Freezing one spin at a time: a lower bound for a wheel with 8 spokes in the attractive Hubbard model

The nine sites have one orbital each, and the 16 bonds are 1–2–…–9, 1–8, 1–9, 2–9, 3–9, 4–9, 5–9, 6–9 and 7–9. The Hamiltonian is H = −t Σ hᵢⱼ + U Σ nᵢ↑nᵢ↓, where hᵢⱼ = Σσ (c†ᵢσ cⱼσ + h.c.) hops along a bond. Here t = 1 and U = −2, so energies are in units of t.

We bound E₀, the lowest energy of this finite lattice model with 10 electrons, from below using only 9×9 matrices.

Bounds are rounded outwards (lower ones down, upper ones up, after a tiny safety margin that can shift even round values), unless marked “about”. Gaps and percentages come from the printed numbers.

The one-electron levels are −4, −1.414 (twice), 0 (twice), 1.414 (twice) and 2 (twice), so 10 free electrons close a shell below a gap of 1.414. Minimizing the one-body part and the interaction separately gives about −23.66. From above, the best determinant found gives −19.3448 and a Lanczos vector of spin 0 over 15,876 determinants gives E₀ ≤ −19.8320, a correlation energy of 0.4872.

Every multiplet has a state with five electrons of each spin. Write H = H↑ + H↓, where H↑ has the up spins' one-body terms and half of the interaction. The down electrons don't move in H↑ (a Falicov–Kimball model), so its minimum is found by freezing them on five sites, lowering those by 1, and filling the lowest five levels. H↓ has the same minimum. There are 126 patterns, in 13 symmetry classes, and all were bounded in interval arithmetic in <0.01 s. These are the lowest eight and the highest two. A bond is cut if just one of its ends holds a frozen electron.

frozen on | equivalent patterns | bonds cut | moving electrons there | energy ≥
{1, 2, 4, 5, 7} | 8 | 11 | 3.52 | −10.0395
{1, 2, 3, 5, 7} | 8 | 11 | 3.47 | −10.0013
{1, 2, 3, 5, 6} | 16 | 9 | 3.38 | −9.9790
{1, 2, 3, 4, 6} | 16 | 9 | 3.34 | −9.9649
{1, 2, 3, 4, 5} | 8 | 7 | 3.35 | −9.9630
{1, 2, 4, 5, 9} | 8 | 8 | 3.28 | −9.7892
{1, 2, 5, 6, 9} | 4 | 8 | 3.22 | −9.7696
{1, 3, 4, 6, 9} | 8 | 10 | 3.19 | −9.7650
{1, 2, 3, 4, 9} | 8 | 6 | 3.11 | −9.7175
{1, 3, 5, 7, 9} | 2 | 12 | 3.07 | −9.7016

With {1, 2, 4, 5, 7} frozen, the filled levels are −4.463, −2.247, −2.008, −0.766 and −0.555, and the next is 0.802. Before rounding, the filled levels add up to the table's first energy, so E₀ ≥ 2×(−10.0395) = −20.0790. That closes 94% of the distance from −23.66 to the upper bound and leaves 51% of the correlation energy.

Nothing yet makes the frozen and the moving electrons share one density, as the two spins do at Sᶻ = 0 in any multiplet. Adding Σ wᵢ(nᵢ↑ − nᵢ↓) to H↑ and subtracting it from H↓ leaves H unchanged, and keeps the halves mirror images. A moving electron now pays wᵢ and a frozen one −wᵢ. The table gives mean densities per spin and site for the pattern above, each rounded on its own, and tuned values of w, with w₁ = 0.

equivalent sites | frozen | moving | trial state | w
1, 2, 3, 4, 5, 6, 7, 8 | 5/8 | 0.59 | 0.59 | 0
9 | 0 | 0.29 | 0.30 | 0.28

lowest patterns now | bonds cut | filled levels' sum ≥ | Σw over the pattern | energy ≥
{1, 2, 4, 5, 9} | 8 | −9.6836 | 0.28 | −9.9636
{1, 2, 4, 5, 7} | 11 | −9.9618 | 0 | −9.9618
{1, 3, 4, 6, 9} | 10 | −9.6643 | 0.28 | −9.9443
{1, 2, 5, 6, 9} | 8 | −9.6607 | 0.28 | −9.9407
{1, 2, 4, 6, 9} | 10 | −9.6579 | 0.28 | −9.9379
{1, 2, 3, 5, 7} | 11 | −9.9230 | 0 | −9.9230

So E₀ ≥ 2×(−9.9636) = −19.9272, and the gap shrinks by 61%, to 20% of the correlation energy. For other U and electron numbers N the same steps give:

U | N | a lowest pattern at w = 0 | bonds cut | E₀ ≥ | with tuned w | E₀ ≤ (determinant)
−4 | 10 | {1, 2, 4, 5, 7} | 11 | −27.678 | −27.409 | −25.596
0.5 | 10 | {1, 3, 4, 6, 9} | 10 | −12.359 | −12.278 | −12.241
2 | 10 | {1, 2, 3, 6, 9} | 8 | −8.885 | −8.557 | −8.006
4 | 10 | {1, 2, 3, 6, 9} | 8 | −5.203 | −4.633 | −2.464
8 | 10 | {1, 2, 3, 6, 9} | 8 | 0.381 | 1.127 | 3.379
16 | 10 | {1, 2, 3, 4, 9} | 6 | 9.318 | 10.209 | 12.001
−2 | 4 | {1, 9} | 9 | −12.421 | −12.410 | −11.904
−2 | 6 | {1, 3, 6} | 9 | −16.195 | −16.167 | −15.656
−2 | 8 | {1, 3, 5, 7} | 12 | −18.745 | −18.586 | −17.665
−2 | 12 | {1, 2, 3, 5, 6, 7} | 10 | −20.223 | −20.032 | −19.337
−2 | 14 | {1, 2, 3, 4, 5, 6, 7} | 9 | −19.984 | −19.776 | −19.415
−2 | 16 | {1, 2, 3, 4, 5, 6, 7, 8} | 8 | −19.404 | −19.090 | −19.041